Model of an ion on a combination sideband and a blue sideband: second level of a sector

A doublet (σz = ±1, σ₊ = σ₋† = |↑⟩⟨↓|) couples to untruncated oscillators a and b. In units of a's quantum,
H = a†a + 0.75b†b + 1.5σz + 0.3(abσ₊ + a†b†σ₋) + 0.6(a†σ₊ + aσ₋).
Enclose the second-lowest eigenvalue E among the states that H connects to |0,0,↓⟩ (no quanta in a, none in b).

Bounds are rounded outwards (lower ones down, upper ones up). Gaps and percentage errors come from the printed numbers.

abσ₊ annihilates |0,0,↓⟩, and a†σ₊ and a†b†σ₋ alternately generate |0,0,↓⟩, |1,0,↑⟩, |2,1,↓⟩, |3,1,↑⟩, |4,2,↓⟩, …. In this chain d(n) = ⟨n|H|n⟩ and β(n) = ⟨n−1|H|n⟩², counting sites from 0.
|2j,j,↓⟩: d(2j) = 2j + 0.75j − 1.5 = 2.75j − 1.5, β(2j) = 0.09j(2j).
|2j+1,j,↑⟩: d(2j+1) = (2j+1) + 0.75j + 1.5 = 2.75j + 2.5, β(2j+1) = 0.36(2j+1).
Thus d = −1.5, 2.5, 1.25, 5.25, 4, 8, 6.75, 10.75, … and β = 0, 0.36, 0.18, 1.08, 0.72, 1.8, 1.62, 2.52, ….

For any weight q > 0, a link can lower the energy by at most qψ(n)² + (β/q)ψ(n−1)², by a completed square. So H ≥ diag R, with R(n) = d(n) − q(n) − β(n+1)/q(n+1) and q(0) = 0. For the tail, q(2j) = 0.625(2j) and q(2j+1) = 1.25(2j+1) give
R(2j) = 2.75j − 1.5 − 0.625(2j) − 0.288 = 1.5j − 1.788,
R(2j+1) = 2.75j + 2.5 − 1.25(2j+1) − 0.144(j+1) = 0.106j + 1.106.
Beyond site 5, R(n) ≥ R(7) = 1.424 ≥ x = 0.885, so there the pivots of H − x, eliminated inwards by p(n) = d(n) − x − β(n+1)/p(n+1), are at least q(n). From q(6) = 3.75, rounding down:
p(5): 7.115 − 1.62/3.75 → 6.683
p(4): 3.115 − 1.8/6.683 → 2.845
p(3): 4.365 − 0.72/2.845 → 4.111
p(2): 0.365 − 1.08/4.111 → 0.102
p(1): 1.615 − 0.18/0.102 → −0.15
p(0): −2.385 + 0.36/0.15 → 0.015
With one negative pivot, Sylvester's law of inertia allows at most one level below x, so E ≥ 0.885.

Cutting the chain after site 5 can only raise each level (Ritz). At x = 0.887, rounding up:
p(5): 7.113 → 7.113
p(4): 3.113 − 1.8/7.113 → 2.86
p(3): 4.363 − 0.72/2.86 → 4.112
p(2): 0.363 − 1.08/4.112 → 0.101
p(1): 1.613 − 0.18/0.101 → −0.169
p(0): −2.387 + 0.36/0.169 → −0.256
Two are negative, so E < 0.887.

Likewise, with more digits and enough sites to converge, for levels 1 to 3:
level | uncoupled | lower | upper
1 | −1.5 | −1.5896 | −1.5895
2 | 1.25 | 0.8854 | 0.8855
3 | 2.5 | 2.6754 | 2.6755
Levels 2 and 3 stay at least 1.78 apart.

Levels 1 to 3 have the mean spacing D ≈ 2.13. Each row is a separate certificate, whose pivots keep more digits than the worked ones.
last site kept | lower (pivots) | upper (chain cut there) | gap/D | time
1 | −0.29 (tail) | 2.59 | 1.4 | 4 ms
2 | 0.86 | 1.14 | 0.13 | 4 ms
3 | 0.883 | 0.899 | 0.0075 | 4 ms
5 | 0.885375 | 0.885457 | 3.8e-5 | 3 ms
6 | 0.8854032 | 0.8854061 | 1.4e-6 | 4 ms
8 | 0.8854034904 | 0.8854034937 | 1.5e-9 | 3 ms
(tail): set by the least R further out.

The uncertified eigenvector's largest weights are 88.4% on |2,1,↓⟩, 5.6% on |3,1,↑⟩ and 5.1% on |1,0,↑⟩, with ⟨a†a⟩ ≈ 2.01, ⟨b†b⟩ ≈ 0.951 and ⟨σz⟩ ≈ −0.785. Second-order perturbation theory about site 2 gives 1.25 − 0.18/1.25 − 1.08/4 ≈ 0.836, which is too low by 2.3% of D.